Delsarte–Yudin and Cohn–Woo three-point bounds for 23 particles on the sphere S² with the Riesz repulsion 1/r⁶

N = 23 classical particles lie on the unit sphere in ℝ³, and r is the chord between two. The energy E sums 1/r⁶ over all 253 pairs, and E₀ is its minimum.

Bounds are rounded outwards (lower ones down, upper ones up). The percentages that pairs and triples leave or close come from the printed bounds.

With t = x·y = 1 − r²/2, a pair has f(t) = 1/(2 − 2t)³. The zonal polynomials of S² are P₁ = t, P₂ = (3t² − 1)/2, P₃ = (5t³ − 3t)/2, P₄ = (35t⁴ − 30t² + 3)/8, P₅ = (63t⁵ − 70t³ + 15t)/8, P₆ = (231t⁶ − 315t⁴ + 105t² − 5)/16, … By the addition theorem, each structure factor S_k = 1 + (2/23) Σ_pairs P_k(t) is a sum of squares. For h = Σ c_k P_k,
E = 264.5 c₀ − 11.5 h(1) + Σ_pairs (f − h) + 11.5 Σ_(k≥1) c_k S_k,
so E₀ ≥ 264.5 c₀ − 11.5 h(1) if h ≤ f and c₁, c₂, … ≥ 0.

Where should h touch f? The uniform moments are ⟨t^j⟩ = 0, 1/3, 0, 1/5, 0, 1/7, 0, 1/9, … If S₁ to S_m vanished, a particle's 22 partners would have Σ t^j = 23⟨t^j⟩ − 1 = −1, 20/3, −1, 18/5, −1, 16/7, −1, 14/9, … up to j = m. Rule m, the Gauss or Radau quadrature for these sums, puts w partners at each root t of a polynomial. As f's derivatives are nonnegative, its Hermite interpolant there is an h ≤ f. Each has c_k ≥ 0, and proves E₀ ≥ 11.5 Σ w f. The last column is the rule's own 1 + Σ w P_(m+1)(t), which no real configuration can make negative. All entries are calculated from the unrounded t and w.
m | polynomial | t (w) | f(t) | lower bound | S_(m+1)
1 | 22t + 1 | −1/22 (22) | 0.1094 | 27 | −9.9
2 | (t + 1)(63t − 17) | −1 (5.46), 0.270 (16.54) | 0.01563, 0.3211 | 62 | −10
3 | 57t² + 6t − 17 | −0.601 (10.86), 0.496 (11.14) | 0.03044, 0.9765 | 128 | −6.6
4 | (t + 1)(85t² − 22t − 17) | −1 (2.39), −0.336 (11.05), 0.595 (8.57) | 0.01563, 0.05240, 1.881 | 192 | −6.3
5 | 70t³ + 15t² − 36t − 3 | −0.794 (5.84), −0.082 (9.48), 0.661 (6.67) | 0.02165, 0.09879, 3.218 | 259.2 | −3.8
6 | (t + 1)(385t³ − 45t² − 165t + 9) | −1 (1.26), −0.627 (6.69), 0.054 (8.25), 0.689 (5.81) | 0.01563, 0.02904, 0.1477, 4.171 | 294.9 | −2.2
7 | 245t⁴ + 140t³ − 150t² − 60t + 9 | −0.899 (2.96), −0.491 (6.21), 0.119 (7.35), 0.699 (5.48) | 0.01826, 0.03775, 0.1830, 4.571 | 306.9 | 1.9
At m = 8, the rule has a root outside (−1, 1). Rule 7 has S₉ = 7.0, S₁₀ = −0.90, S₁₁ = −1.7, S₁₂ = 1.4, S₁₃ = −0.024. Imposing S_k ≥ 0 up to k = 24 gives 310.5.

For an explicit h of degree 5, round the nodes to −0.8, −0.8, −0.1, −0.1, 0.65, 0.65 (doubled where h is tangent). Calculated unrounded and shown to 3 decimals, f's divided differences are
order 0: 0.021, 0.021, 0.094, 0.094, 2.915, 2.915
order 1: 0.036, 0.104, 0.256, 3.762, 24.99
order 2: 0.097, 0.218, 4.675, 28.303
order 3: 0.173, 3.074, 31.505
order 4: 2, 19.608
order 5: 12.143
h = 0.021 + 0.036(t + 0.8) + 0.097(t + 0.8)² + 0.173(t + 0.8)²(t + 0.1) + 2(t + 0.8)²(t + 0.1)² + 12.143(t + 0.8)²(t + 0.1)²(t − 0.65)
= 0.085 − 0.442t − 3.576t² + 1.345t³ + 15.965t⁴ + 12.143t⁵
= 2.086 + 5.57 P₁ + 6.739 P₂ + 5.935 P₃ + 3.649 P₄ + 1.542 P₅.
Here f − h = (t + 0.8)²(t + 0.1)²(t − 0.65)² f⁽⁶⁾(ξ)/720 ≥ 0, h(1) = 25.521 and E₀ ≥ 258.

Could real particles follow rule 7? Call its shells A, B, C, D. The polynomials ℓ_a = Σ ℓ_ak P_k that are 1 on shell a and 0 on the others are 0.1028 − 0.4247 P₁ + 0.3287 P₂ − 0.6022 P₃, 0.344 − 0.1754 P₁ + 0.1821 P₂ + 1.3508 P₃, 0.2164 − 0.1949 P₁ − 1.2799 P₂ − 1.1119 P₃, 0.3368 + 0.795 P₁ + 0.7691 P₂ + 0.3633 P₃. Sums of their products would be uniform averages, so a pair in shell c, at t, would carry 23 Σ ℓ_ak ℓ_bk P_k(t)/n_k − ℓ_a(1)δ_bc − ℓ_b(1)δ_ac triangles with the other sides a and b, where n_k = 1, 3, 5, 7 counts harmonics. The table uses the unrounded t and ℓ, and takes each triangle on one of its sides.
ab on c | Gram determinant | count
AA on A | −2.876 | −0.012
AB on A | −1.649 | 0.044
AC on A | −0.437 | −0.094
AD on A | 0.025 | 2.023
BB on A | −0.722 | −0.184
BC on A | 0.042 | 3.02
BD on A | 0.079 | 3.331
CC on A | 0.138 | 4.282
CD on A | −0.46 | 0.141
DD on A | −1.662 | −0.012
BB on B | 0.042 | 1.824
BC on B | 0.562 | 1.928
BD on B | 0.367 | 1.546
CC on B | 0.717 | 1.677
CD on B | 0.175 | 2.304
DD on B | −0.696 | 0.045
CC on C | 0.961 | 1.536
CD on C | 0.503 | 1.67
DD on C | 0.126 | 1.808
DD on D | 0.218 | 2.013
The count is negative for AA on A, AC on A, BB on A and DD on A. The count is positive, although a negative determinant forbids the triangle, for AB on A, CD on A and DD on B.

For three distinct particles x, y, z let u = x·y, v = x·z, p = y·z − uv and q = (1 − u²)(1 − v²). The zonal polynomials of the azimuths about x become Q₀ = 1, Q₁ = p, Q₂ = 2p² − q, Q₃ = 4p³ − 3pq, Q₄ = 8p⁴ − 8p²q + q², Q₅ = 16p⁵ − 20p³q + 5pq², … Averaged over triples, M_k[i, j] = 21⟨u^i v^j Q_k⟩ + ⟨u^(i+j) (1 − u²)^k⟩ is positive semidefinite, by the same addition theorem, and the Gram determinant requires q ≥ p². A semidefinite program adds this up to total degree D, and interval arithmetic verifies its bound.
D | moments | nearest shells t (w) with w > 0.06, uncertified | lower bound | seconds
14 | 146 | …, −0.48 (4.7), −0.09 (0.6), 0.002 (3.4), 0.21 (4), 0.7 (5.3) | 310.6 | 6.4
16 | 203 | …, −0.06 (2.4), 0.14 (4.6), 0.3 (0.9), 0.68 (2.3), 0.72 (3.1) | 313.5 | 6.6

The best of 1000 numerical descents has, numerically, the point group D3, 5 kinds of site (6 + 6 + 6 + 3 + 2) and the Delaunay coordinations 5 (×12), 6 (×11), with t from −1 to 0.752. Its verified energy gives 313.5 ≤ E₀ ≤ 328.5. Pairs alone leave 5.5% of the upper bound. Triples close 0.6% of that at D = 14 and 16.7% at D = 16, leaving 4.6%.

At D = 16 the gain over pairs (uncertified) falls to 87% without M₀, 16% without M₁, 44% without M₂, 32% without M₃, 83% without M₄ and 79% without M₅. It stays above 95% without q ≥ p². These tests don't cover the other constraints. S₁ to S₁₀ are 0, 0.0021, 0, 0.0016, 0, 0.0062, 0.0019, 2.8, 4.7, 0 in the relaxed optimum (where 0 means under 10⁻⁴) and 0, 0.0034, 0.0053, 0.013, 0.0030, 0.017, 0.26, 2.9, 3.7, 0.55 in the trial. On the trial, the certificate's slack comes from penalized triangles (68%), M₁ (7%), M₀ (6%) and smaller terms (19%). No pair's slack can exceed the gap, so interval bounds on it show that a ground state has every r ≥ 0.5.